Handy–Bessis bounds for the well x⁸ + 0.25x⁵ − 6x³

A particle on the whole line has H = p² + V, with V = x⁸ + 0.25x⁵ − 6x³ and ħ = 2m = 1. Bound the lowest level, E₀.

Bounds, including derived ones, are rounded outwards (lower ones down, upper ones up). Widths come from the printed numbers.

The lowest state has no node, so μₜ = ∫xᵗψ dx are the moments of a positive measure. For a test function h, (H − E)h = R with
  R = −h″ + (x⁸ + 0.25x⁵ − 6x³ − E)h.
At E = E₀, ∫Rψ dx = 0. Taking h = xᵗ gives
  μₜ₊₈ + 0.25μₜ₊₅ − 6μₜ₊₃ − Eμₜ − t(t − 1)μₜ₋₂ = 0
With μ₀ = 1, in terms of E, μ₁, μ₂, μ₃, μ₄, μ₅, μ₆ and μ₇,
  μ₈ = E + 6μ₃ − 0.25μ₅
  μ₉ = Eμ₁ + 6μ₄ − 0.25μ₆
  μ₁₀ = 2 + Eμ₂ + 6μ₅ − 0.25μ₇
  μ₁₁ = (−4E + 96μ₁ − 24μ₃ + 16Eμ₃ + μ₅ + 96μ₆)/16

Their Hankel matrix must be positive. For instance,
  μ₆μ₈ − μ₇² = Eμ₆ + 6μ₃μ₆ − 0.25μ₅μ₆ − μ₇² ≥ 0
Where that fails, some h has R > 0, which the integral above forbids at E₀. At E = −2,
  h = x⁶ − x⁵ − 4x⁴ + 2x³ + 4x² − 0.8x + 4.7
  h″ = 30x⁴ − 20x³ − 48x² + 12x + 8
  R = x¹⁴ − x¹³ − 4x¹² + 2.25x¹¹ + 3.75x¹⁰ − 7.8x⁹ + 11.2x⁸ + 25x⁷ − 10.2x⁶ − 24.825x⁵ − 33.2x⁴ − 4.2x³ + 56x² − 13.6x + 1.4
R is positive, with minimum 0.17 at x ≈ 1.12. As h > 0 too, the local energy E + R/h exceeds E, and E₀ > −2 (Barta).
At E = 2,
  h = x⁶ − 2x⁵ − 10x⁴ + 15x³ + 40x² − 30x − 44
  h″ = 30x⁴ − 40x³ − 120x² + 90x + 80
  R = x¹⁴ − 2x¹³ − 10x¹² + 15.25x¹¹ + 39.5x¹⁰ − 38.5x⁹ − 28.25x⁸ + 70x⁷ − 99.5x⁶ − 247x⁵ + 170x⁴ + 274x³ + 40x² − 30x + 8
R is positive, with minimum 5.4 at x ≈ 0.144. Here h changes sign at x ≈ −0.908 and 1.56. Kept only where h < 0, so that hR < 0, the test function is a trial state of energy below E, so E₀ < 2.
The table has the best bounds found as more moments are used, each with an exactly checked h. Diagonalization guides the search for E. The interval's width is relative to the first excitation energy, E₁ − E₀ ≈ 4.05.

moments up to | matrix size | E₀ | width | seconds
x⁸ | 5 | ≥ −5.6 | — | 0.02
x¹⁰ | 6 | ≥ −5.6 | — | 0.02
x¹² | 7 | ≥ −4.0 | — | 0.03
x¹⁴ | 8 | [−1.7, 1.6] | 0.81 | 0.04
x¹⁶ | 9 | [−1.4, 0.8] | 0.54 | 0.05
x²⁰ | 11 | [−0.67, −0.14] | 0.13 | 0.07
x²⁴ | 13 | [−0.51, −0.400] | 0.027 | 0.1
x²⁸ | 15 | [−0.442, −0.421] | 0.0052 | 0.2
x³² | 17 | [−0.4391, −0.4353] | 9.4×10⁻⁴ | 0.2
x⁴⁰ | 21 | [−0.43639, −0.436270] | 3.0×10⁻⁵ | 0.3

Any positive factor may multiply both the measure and the test function, which changes the recursion. With moments up to x²⁴, and factors scaled to the diagonalized state's size:

factor | E₀ | width
exp(−0.15x²) | [−0.49, −0.390] | 0.025
exp(−0.4x²) | [−0.466, −0.37] | 0.024
exp(−x²) | [−0.471, −0.397] | 0.018
exp(−0.06x⁴) | [−0.462, −0.407] | 0.014
exp(−0.16x⁴) | [−0.4400, −0.423] | 0.0042
exp(−0.4x⁴) | [−0.4372, −0.4352] | 4.9×10⁻⁴

With the factor exp(−0.4x⁴),
  R = −h″ + 3.2x³h′ + (x⁸ − 2.56x⁶ + 0.25x⁵ − 6x³ + 4.8x² − E)h
  μₜ₊₈ − 2.56μₜ₊₆ + 0.25μₜ₊₅ − 6μₜ₊₃ + 1.6(2t + 3)μₜ₊₂ − Eμₜ − t(t − 1)μₜ₋₂ = 0
At E = −0.8,
  h = x⁴ + x³ + 0.7x² + 2.5x + 3.1
  h′ = 4x³ + 3x² + 1.4x + 2.5
  h″ = 12x² + 6x + 1.4
  R = x¹² + x¹¹ − 1.86x¹⁰ + 0.19x⁹ + 1.558x⁸ − 12.225x⁷ + 4.289x⁶ + 10.975x⁵ − 6.36x⁴ + 2.2x³ + 3.44x² − 4x + 1.08
R is positive, with minimum 0.11 at x ≈ 0.438. Also h > 0, so E₀ > −0.8.
At E = −0.36,
  h = x⁸ − 3x⁵ − 6.3x⁴ − 1.5x³ − 4x² − 22.7x − 19
  h′ = 8x⁷ − 15x⁴ − 25.2x³ − 4.5x² − 8x − 22.7
  h″ = 56x⁶ − 60x³ − 75.6x² − 9x − 8
  R = x¹⁶ − 2.56x¹⁴ − 2.75x¹³ − 6.3x¹² + 0.18x¹¹ + 41.778x¹⁰ − 20.435x⁹ + 9.225x⁸ + 32.512x⁷ − 114.915x⁶ − 3.43x⁵ + 89.132x⁴ − 8.14x³ − 17.04x² + 0.828x + 1.16
R is positive, with minimum 0.076 at x ≈ 0.409. Here h changes sign at x ≈ −1.06 and 2.05, so E₀ < −0.36.

moments up to | E₀ with this factor | width | seconds
x⁸ | ≥ −11.1 | — | 0.02
x¹⁰ | [−2.1, 3.2] | 1.3 | 0.02
x¹² | [−0.72, 1.2] | 0.47 | 0.03
x¹⁴ | [−0.72, −0.09] | 0.16 | 0.03
x¹⁶ | [−0.58, −0.38] | 0.049 | 0.04
x²⁰ | [−0.443, −0.423] | 0.0049 | 0.05
x²⁴ | [−0.4372, −0.4352] | 4.9×10⁻⁴ | 0.08
x²⁸ | [−0.43642, −0.436288] | 3.3×10⁻⁵ | 0.1
x³² | [−0.4363198, −0.436310] | 2.4×10⁻⁶ | 0.2
x⁴⁰ | [−0.43631847, −0.43631840] | 1.7×10⁻⁸ | 0.3

Perturbation theory about the oscillator 4x², whose lowest state is exp(−x²), multiplies that state by 1 + h₁ + h₂ + …, with
  h₁ = (5520x + 2265x² + 3680x³ − 1050x⁴ − 96x⁵ − 560x⁶ − 240x⁸)/7680
Its partial sums, of the terms as rounded, compare with the best bounds on E₀ as follows.

order | energy term | sum | (sum − nearer bound)/(E₁ − E₀)
0 and 1 | 361/256 ≈ 1.41 | 1.41 | 0.46
2 | ≈ −2.85 | −1.44 | −0.25
3 | ≈ 45.18 | 43.74 | 11

Let E* be the lowest level for V = x⁸ + 0.125x⁵ − 6x³. With test functions exp(−0.4x⁴) h,
  R = −h″ + 3.2x³h′ + (x⁸ − 2.56x⁶ + 0.125x⁵ − 6x³ + 4.8x² − E)h
  μₜ₊₈ − 2.56μₜ₊₆ + 0.125μₜ₊₅ − 6μₜ₊₃ + 1.6(2t + 3)μₜ₊₂ − Eμₜ − t(t − 1)μₜ₋₂ = 0
  μ₈ = E − 4.8μ₂ + 6μ₃ − 0.125μ₅ + 2.56μ₆
  μ₉ = Eμ₁ − 8μ₃ + 6μ₄ − 0.125μ₆ + 2.56μ₇
  μ₁₀ = (10000 + 12800E − 61440μ₂ + 5000Eμ₂ + 76800μ₃ − 56000μ₄ + 28400μ₅ + 32768μ₆ − 625μ₇)/5000
At E = −1,
  h = x⁴ + x³ + x² + 2x + 3.2
  h′ = 4x³ + 3x² + 2x + 2
  h″ = 12x² + 6x + 2
  R = x¹² + x¹¹ − 1.56x¹⁰ − 0.435x⁹ + 0.765x⁸ − 10.995x⁷ + 3.658x⁶ + 8.8x⁵ + 0.2x⁴ − 2.2x³ + 4.36x² − 4x + 1.2
R is positive, with minimum 0.24 at x ≈ 0.434. Also h > 0, so E* > −1.
At E = 0,
  h = x⁶ − x⁵ − 2x⁴ + 0.5x³ − 0.4x² − 4.6x − 2.6
  h′ = 6x⁵ − 5x⁴ − 8x³ + 1.5x² − 0.8x − 4.6
  h″ = 30x⁴ − 20x³ − 24x² + 3x − 0.8
  R = x¹⁴ − x¹³ − 4.56x¹² + 3.185x¹¹ + 4.595x¹⁰ − 12.13x⁹ + 28.4865x⁸ + 2.926x⁷ − 32.119x⁶ + 9.275x⁵ − 6.88x⁴ − 1.2x³ + 11.52x² − 3x + 0.8
R is positive, with minimum 0.60 at x ≈ 0.136. Here h changes sign at x ≈ −0.679 and 2.14, so E* < 0.
Moments up to x⁴⁰ put E* in [−0.55590456, −0.55590448], and E* − E₀ in [−0.11958616, −0.11958601].